Consistent marginals for the spin-½ XXZ two-leg ladder with off-diagonal exchange

Each cell n ∈ ℤ has spins aₙ and bₙ of length ½ (ħ = 1), and

H = Σₙ [aˣₙaˣₙ₊₁ + aʸₙaʸₙ₊₁ + bˣₙbˣₙ₊₁ + bʸₙbʸₙ₊₁ + 2 (aᶻₙaᶻₙ₊₁ + bᶻₙbᶻₙ₊₁) + 0.75 (aˣₙbˣₙ + aʸₙbʸₙ) + 1.5 aᶻₙbᶻₙ + 0.5 (aᶻₙaˣₙ₊₁ + aˣₙaᶻₙ₊₁ + bᶻₙbˣₙ₊₁ + bˣₙbᶻₙ₊₁)].

Bound the ground-state energy per cell, e, by requiring a cluster's density matrix to look translation invariant.

Gaps and percentages come from the printed, rounded numbers, unless stated otherwise.

On the consecutive sites a₁, b₁, a₂, b₂, a₃ (written a₁…a₃), sharing each term equally among its copies gives

K = (1/2) (aˣ₁aˣ₂ + aʸ₁aʸ₂ + aˣ₂aˣ₃ + aʸ₂aʸ₃ + bᶻ₁bˣ₂ + bˣ₁bᶻ₂) + bˣ₁bˣ₂ + bʸ₁bʸ₂ + aᶻ₁aᶻ₂ + aᶻ₂aᶻ₃ + 2 bᶻ₁bᶻ₂ + (3/8) (aˣ₁bˣ₁ + aʸ₁bʸ₁ + aˣ₂bˣ₂ + aʸ₂bʸ₂) + (3/4) (aᶻ₁bᶻ₁ + aᶻ₂bᶻ₂) + (1/4) (aᶻ₁aˣ₂ + aˣ₁aᶻ₂ + aᶻ₂aˣ₃ + aˣ₂aᶻ₃),

whose translates add up to H. The lowest of the 32 levels of K is −1.8331. So e ≥ −1.8331 (bounds are verified and rounded outwards). Averaged over translations, the true state has the same reduced density matrix (marginal) on a₁b₁a₂ and a₂b₂a₃, and minimizing ⟨K⟩ under that condition raises the bound to −1.8187. To see what matters, each row below requires one more operator to have the same mean on all its copies in the cluster. Each was picked for its gain and simplicity, from up to 13 tried at that step. Any last rows that gained almost nothing are left out.

operator | copies' means in the previous optimal density matrix | e ≥ | part of the full gain so far | lost if only this row is dropped (from unrounded values)
aᶻₙbᶻₙ | −0.133, −0.122 | −1.8308 | 16% | 15%
bʸₙaʸₙ₊₁ | 0.028, 0.015 | −1.8293 | 26% | 55%
bˣₙaˣₙ₊₁ | 0.035, 0.018 | −1.8255 | 53% | 53%
bᶻₙaᶻₙ₊₁ | 0.119, 0.103 | −1.8208 | 85% | 27%
aˣₙbˣₙ + aʸₙbʸₙ | −0.094, −0.069 | −1.8194 | 95% | 9%
bᶻₙaˣₙ₊₁ | 0.023, 0.029 | −1.8191 | 97% | 2%

The multipliers of these conditions add terms that cancel between translates. Rounded, they give the certificate

K′ = 0.5 (aˣ₁aˣ₂ + aʸ₁aʸ₂) + 0.5 (aˣ₂aˣ₃ + aʸ₂aʸ₃) + bˣ₁bˣ₂ + bʸ₁bʸ₂ + aᶻ₁aᶻ₂ + aᶻ₂aᶻ₃ + 2 bᶻ₁bᶻ₂ + 0.3 (aˣ₁bˣ₁ + aʸ₁bʸ₁) + 0.45 (aˣ₂bˣ₂ + aʸ₂bʸ₂) + 0.4 aᶻ₁bᶻ₁ + 1.1 aᶻ₂bᶻ₂ + 0.25 (aᶻ₁aˣ₂ + aˣ₁aᶻ₂) + 0.25 (aᶻ₂aˣ₃ + aˣ₂aᶻ₃) + 0.5 (bᶻ₁bˣ₂ + bˣ₁bᶻ₂) + 0.7 bʸ₁aʸ₂ − 0.7 bʸ₂aʸ₃ + 0.7 bˣ₁aˣ₂ − 0.7 bˣ₂aˣ₃ + 0.6 bᶻ₁aᶻ₂ − 0.6 bᶻ₂aᶻ₃ − 0.1 bᶻ₁aˣ₂ + 0.1 bᶻ₂aˣ₃.

The lowest of the 32 levels of K′ is −1.81921. So e ≥ −1.8193. The last row's −1.8191 uses the multipliers before rounding, and the full −1.8187 uses all the conditions, in separate certificates.

Matrix-product states of bond dimension χ give e ≤ −1.545 (χ = 2), −1.602 (χ = 4) and −1.603 (χ = 8 to 32). The best product state found has −1.456, so the correlation energy is about 0.147. The table's three lower bounds impose no condition, equal means for the terms of H, and equal marginals. The gap from the third to −1.603 is given relative to the correlation energy.

best cluster tried of each length | states | no condition | terms of H | marginals | gap | time
a₁…b₂ | 16 | −2.107 | −2.107 | −2.107 | 343% | 0.01 s
a₁…a₃ | 32 | −1.8331 | −1.830 | −1.8187 | 147% | 0.02 s
b₁…a₄ | 64 | −1.687 | −1.683 | −1.643 | 27% | 0.04 s
a₁…a₄ | 128 | −1.681 | −1.645 | −1.630 | 18% | 0.2 s
a₁…b₄ | 256 | −1.693 | −1.631 | −1.630 | 18% | 3 s

Hence −1.630 ≤ e ≤ −1.603. The lower bound comes from the marginals on a₁…a₄, by a separate certificate that is not printed. On a₁…b₄, operators outside H close 4% of the gap left at −1.631.

uncertified mean (a selection) | optimum on 5 spins | on 8 | trial state
aˣₙaˣₙ₊₁ + aʸₙaʸₙ₊₁ | −0.243 | −0.176 | −0.138
bˣₙbˣₙ₊₁ + bʸₙbʸₙ₊₁ | −0.416 | −0.176 | −0.138
aᶻₙaᶻₙ₊₁ | −0.202 | −0.205 | −0.210
bᶻₙbᶻₙ₊₁ | −0.241 | −0.205 | −0.210
aˣₙbˣₙ + aʸₙbʸₙ | −0.076 | −0.126 | −0.110
aᶻₙbᶻₙ | −0.119 | −0.189 | −0.205
aᶻₙaˣₙ₊₁ + aˣₙaᶻₙ₊₁ | −0.058 | −0.080 | −0.096
bᶻₙbˣₙ₊₁ + bˣₙbᶻₙ₊₁ | −0.017 | −0.080 | −0.096

The optimum has entropy 1.00 bits on a₁…a₃ but 1.94 on a₁b₁a₂, a drop that no translation-invariant state can have. On a₁…b₄ the drop is 1.4 bits.

With coefficient g on O = aᶻₙaˣₙ₊₁ + aˣₙaᶻₙ₊₁ + bᶻₙbˣₙ₊₁ + bˣₙbᶻₙ₊₁, equal marginals within a₁…a₄ and freshly optimized trial states with χ ≤ 16 give:

g | e ≥ | e ≤ | product state | gap | ⟨O⟩ at the optimum | in the trial state
0.25 | −1.600 | −1.565 | −1.397 | 21% | −0.082 | −0.104
0.5 | −1.630 | −1.603 | −1.456 | 18% | −0.160 | −0.193
0.75 | −1.680 | −1.660 | −1.540 | 17% | −0.231 | −0.262
1 | −1.745 | −1.733 | −1.638 | 13% | −0.292 | −0.316
1.5 | −1.9153 | −1.9118 | −1.8563 | 6.3% | −0.383 | −0.393